Delsarte–Yudin bounds for 7 particles on the sphere S² with the double-Gaussian potential exp(−r²) − 0.5 exp(−3r²)

N = 7 classical particles lie on the unit sphere in ℝ³, and r is the chord between two. The energy E sums exp(−r²) − 0.5 exp(−3r²) over all 21 pairs, and E₀ is its minimum. Particles may coincide.

Bounds are rounded outwards (lower ones down, upper ones up). Gaps and the slack on the trial come from the printed bounds.

Write exp(−r²) − 0.5 exp(−3r²) as f(t), with t = x·y = 1 − r²/2. The zonal polynomials of S² are P₁ = t, P₂ = (3t² − 1)/2, P₃ = (5t³ − 3t)/2, P₄ = (35t⁴ − 30t² + 3)/8, P₅ = (63t⁵ − 70t³ + 15t)/8, … By the addition theorem, each structure factor S_k = 1 + (2/7) Σ_pairs P_k(t) is a sum of squares. For h = Σ c_k P_k,
E = 24.5 c₀ − 3.5 h(1) + Σ_pairs (f − h) + 3.5 Σ_(k≥1) c_k S_k,
so E₀ ≥ 24.5 c₀ − 3.5 h(1) if h ≤ f and c₁, c₂, … ≥ 0. Numerically f = 0.204 + 0.291 P₁ + 0.117 P₂ − 0.0115 P₃ − 0.0422 P₄ − 0.0313 P₅ − 0.0162 P₆ + … The negative P₃ term rules out h = f.

Linear programs find h, and interval arithmetic proves h ≤ f. The dual optimum (uncertified) gives a particle w partners at each contact point t, and its first negative S_k shows the least degree worth trying next.
degree | t (w) with w ≥ 0.01 | f(t) | lower bound | next S_k ≤ −0.002 (k ≤ 30) | seconds
1 | −0.167 (6) | 0.096 | 2.026 | S₂ = −1.8 | 0.02
2 | −1 (0.87), −0.112 (4.7), 1 (0.4) | 0.018, 0.108, 0.5 | 2.537 | S₅ = −0.41 | <0.01
5 | −0.97 (1), −0.096 (4.7), 1 (0.38) | 0.019, 0.111, 0.5 | 2.542 | – | 0.03

The best of 300 descents puts the particles on 6 sites, to within r = 0.02: 1 site holding 2 and 5 sites holding 1. Pairs of sites lie at t = −1 (×1), −0.967 (×2), −0.128 (×4), 0.016 (×4), 0.128 (×4). Its S_k start 0.034, 0.17, 0.43, 3.8, 0.17, 1.0. Its verified energy gives 2.542 ≤ E₀ ≤ 2.652. Random positions average 4.279, so the correlation energy (the amount that the upper bound saves) is 1.627. Relative to the correlation energy, the gap is 38% at degree 1, 7.1% at 2 and 6.8% at 5.

A short certificate is exactly
h = 0.1749 + 0.241 P₁ + 0.084 P₂,
with h ≤ f proved on 8 subintervals. It has h(1) = 0.4999 against f(1) = 0.5, so E₀ ≥ 2.535. Its slack on the trial is 0.117. From unrounded values, the S_k supply 68.3% of that, including S₁ (24.8%) and S₂ (43.5%). The table shares out the rest, assigning the trial's pairs to the nearest local minimum of f − h.
t | P₁, P₂ | f | h | pairs | share of slack
−1 | −1, 1 | 0.0183 | 0.0179 | 4 | 3.9%
−0.111 | −0.111, −0.482 | 0.1078 | 0.1077 | 16 | 27.7%
1 | 1, 1 | 0.5000 | 0.4999 | 1 | 0.1%

The same h gives E₀ ≥ 0.08745N² − 0.24995N for every N.
N | lower | trial's sites × occupancy | upper
5 | 0.9365 | 5×1 | 0.9721
6 | 1.6485 | 6×1 | 1.6641
7 | 2.535 | 1×2 + 5×1 | 2.652
8 | 3.597 | 3×2 + 2×1 | 3.725
9 | 4.833 | 4×2 + 1×1 | 4.947

Must particles come close? If all pairs have r ≥ r₀, h ≤ f is only needed there, and degree 30 gives E ≥ 2.614 for r₀ = 0.4, E ≥ 2.637 for r₀ = 0.5 and E ≥ 2.658 for r₀ = 0.6. The last exceeds the upper bound, so every ground state has a pair with r < 0.6.